SU(2) electrons at fillings 1/5, 2/3 and 11/10 of the lowest Landau level, between two metal gates

Electrons with two degenerate flavours on the infinite plane are confined to the lowest Landau level, with ν particles per flux quantum. Lengths are in magnetic lengths ℓ, and energies in e²/ℓ. Metal planes lie at distance 0.8 on both sides. The pair potential is v(r) = Σⱼ (−1)ʲ/√(r² + 2.56j²), summed over all integers j, with transform v̂(k) = 2π tanh(0.8k)/k. We bound ε, the least interaction energy per particle less the uniform mean field, over all flavour states, in this projected model.

Bounds are rounded outwards: lower ones and their terms down, and upper ones (the trial states' energies) up. Gaps and percentages come from the printed numbers.

The guiding centres Rⱼ have a structure factor s = ⟨|Σⱼ exp(ik·Rⱼ)|²⟩/N ≥ 0, averaged over angles and without the mean density's peak. Write x = k² and [f] = ∫s f exp(−x/2) dx. A particle has on average aₘ = 2ν − 2(−1)ᵐ + [Lₘ] ≥ 0 partners of relative angular momentum m, with Laguerre's Lₘ(x). Swapping a pair's flavours gives −(−1)ᵐ, so the SU(2) generators' structure factor, also nonnegative, has moments [Lₘ]′ = 3 − (3/2)aₘ for even m and −3 + (1/2)aₘ for odd m. Pairs of holes can't be negative in number either, so aₘ ≥ 12 − 12/ν for odd m and 4 − 4/ν for even m. With U = v̂/(4π), ε = ε₀ + [U]/2, where ε₀ = −½∫U exp(−x/2) dx = −0.305810, rounded down. Since s ≥ 0, any W ≤ U has [W] ≤ [U], and any Y ≥ 0 has [Y] ≥ 0. A certificate is a W whose moment the constraints bound from below. Interval arithmetic proves each inequality for all x > 0.

ν = 1/5.
W = 0.317L₀ + 0.032L₁ = 0.349 − 0.032x ≤ U

x | 0.5 | 1 | 2.5 | 4 | 7 | 10 | 15
U | 0.3622 | 0.3320 | 0.2696 | 0.2304 | 0.1836 | 0.1561 | 0.1286
W | 0.3330 | 0.3170 | 0.2690 | 0.2210 | 0.1250 | 0.0290 | −0.1310

So [W] = 0.57 − 0.698ν + 0.317a₀ + 0.032a₁, and ε ≥ −0.305810 + 0.215200 = −0.090610.

ν = 2/3.
W = 0.265L₀ + 0.014L₁ = 0.279 − 0.014x ≤ U

x | 0.5 | 1 | 2 | 4 | 6 | 10 | 15
U | 0.3622 | 0.3320 | 0.2869 | 0.2304 | 0.1962 | 0.1561 | 0.1286
W | 0.2720 | 0.2650 | 0.2510 | 0.2230 | 0.1950 | 0.1390 | 0.0690

So [W] = 0.502 − 0.558ν + 0.265a₀ + 0.014a₁, and ε ≥ −0.30581 + 0.06500 = −0.24081.

ν = 11/10.
W = 0.19465L₀ − 0.0002L₁ − 0.00135L₂ + 0.00005L₃ = 0.19315 + 0.00275x − 0.0012x²/2 − 0.00005x³/6 ≤ U
Y = 0.0007L₀ − 0.0004L₁ + 0.0009L₂ − 0.0001L₃ = 0.0011 − 0.0011x + 0.0006x²/2 + 0.0001x³/6 ≥ 0

x | 0.5 | 1 | 1.6 | 4 | 8.5 | 15
U | 0.3622 | 0.3320 | 0.3030 | 0.2304 | 0.1683 | 0.1286
W | 0.1944 | 0.1953 | 0.1960 | 0.1940 | 0.1681 | 0.0713
Y | 0.0006 | 0.0003 | 0.0002 | 0.0026 | 0.0237 | 0.1084

So [W] − [Y]′ ≥ 0.02694 + 0.1957(a₀ − 4/11) + 0.0001(a₃ − 12/11), and ε ≥ −0.30581 + 0.01347 = −0.29234.

Upper bounds come from Hartree–Fock states with full flavours and one partly filled. Uniform occupation f of a flavour gives its particles fε₀. Two crystals that converged poorly are left out.

State | ν = 1/5 | ν = 2/3 | ν = 11/10
uniform occupation | −0.06116 | −0.2038 | −0.2807
stripes | −0.07552 (period 4.1) | −0.2125 (period 3.8) | −0.2815 (period 4.7)
triangular Wigner crystal | −0.07916 | −0.2150 (of holes) | −0.2816
triangular crystal of 2-particle bubbles | – | −0.2080 (of holes) | –

Optimized lower bounds follow, first from the pair constraints up to a given m, and last with one group of them left out.

Constraints | ν = 1/5 | ν = 2/3 | ν = 11/10 | Time
s ≥ 0 alone | −0.30581 | −0.3059 | −0.3059 | –
m ≤ 1 | −0.09017 | −0.2405 | −0.2967 | 0.04 s
m ≤ 3 | −0.08091 | −0.2405 | −0.2921 | 0.05 s
m ≤ 5 | −0.07999 | −0.2392 | −0.2919 | 0.06 s
m ≤ 7 | −0.07991 | −0.2380 | −0.2918 | 0.08 s
m ≤ 11 | −0.07991 | −0.2374 | −0.2915 | 0.2 s
m ≤ 15 | −0.07990 | −0.2371 | −0.2915 | 0.3 s
m ≤ 19 | −0.07990 | −0.2370 | −0.2915 | 0.3 s
m ≤ 19 without aₘ ≥ 0 | −0.30581 | −0.3059 | −0.2915 | –
m ≤ 19 without the flavour channel | −0.07990 | −0.2400 | −0.2919 | –
m ≤ 19 without hole pairs | – | – | −0.3059 | –

With gaps relative to the best trial energy:
At ν = 1/5, −0.07990 ≤ ε ≤ −0.07916 (0.93%); at maximal polarization, the pair constraints of the one partly filled flavour give ε ≥ −0.07989.
At ν = 2/3, −0.2370 ≤ ε ≤ −0.2150 (10%); at maximal polarization, the pair constraints of the one partly filled flavour give ε ≥ −0.2186.
At ν = 11/10, −0.2915 ≤ ε ≤ −0.2816 (3.5%); at maximal polarization, the pair constraints of the one partly filled flavour give ε ≥ −0.2817.

The first amplitudes at the relaxations' optima are uncertified, and 0 means under 0.0005.

m | 0 | 1 | 2 | 3 | 4 | 5 | 6 | 7
pseudopotential Vₘ | 0.341 | 0.0430 | 0.0107 | 0.00340 | 0.00126 | 0.000515 | 0.000228 | 0.000107
ν = 1/5: aₘ with pair constraints | 0 | 0 | 0 | 0 | 0 | 0 | 0 | 0
in the best trial state | 0 | 0.01 | 0 | 0.17 | 0 | 0.71 | 0 | 1.38
ν = 2/3: aₘ with pair constraints | 0 | 0.39 | 3.09 | 2.68 | 0 | 0 | 0 | 3.83
in the best trial state | 0 | 2.14 | 0 | 2.70 | 0 | 3.04 | 0 | 2.76
ν = 11/10: aₘ with pair constraints | 0.36 | 3.08 | 2.98 | 1.47 | 0.87 | 3.62 | 1.00 | 5.59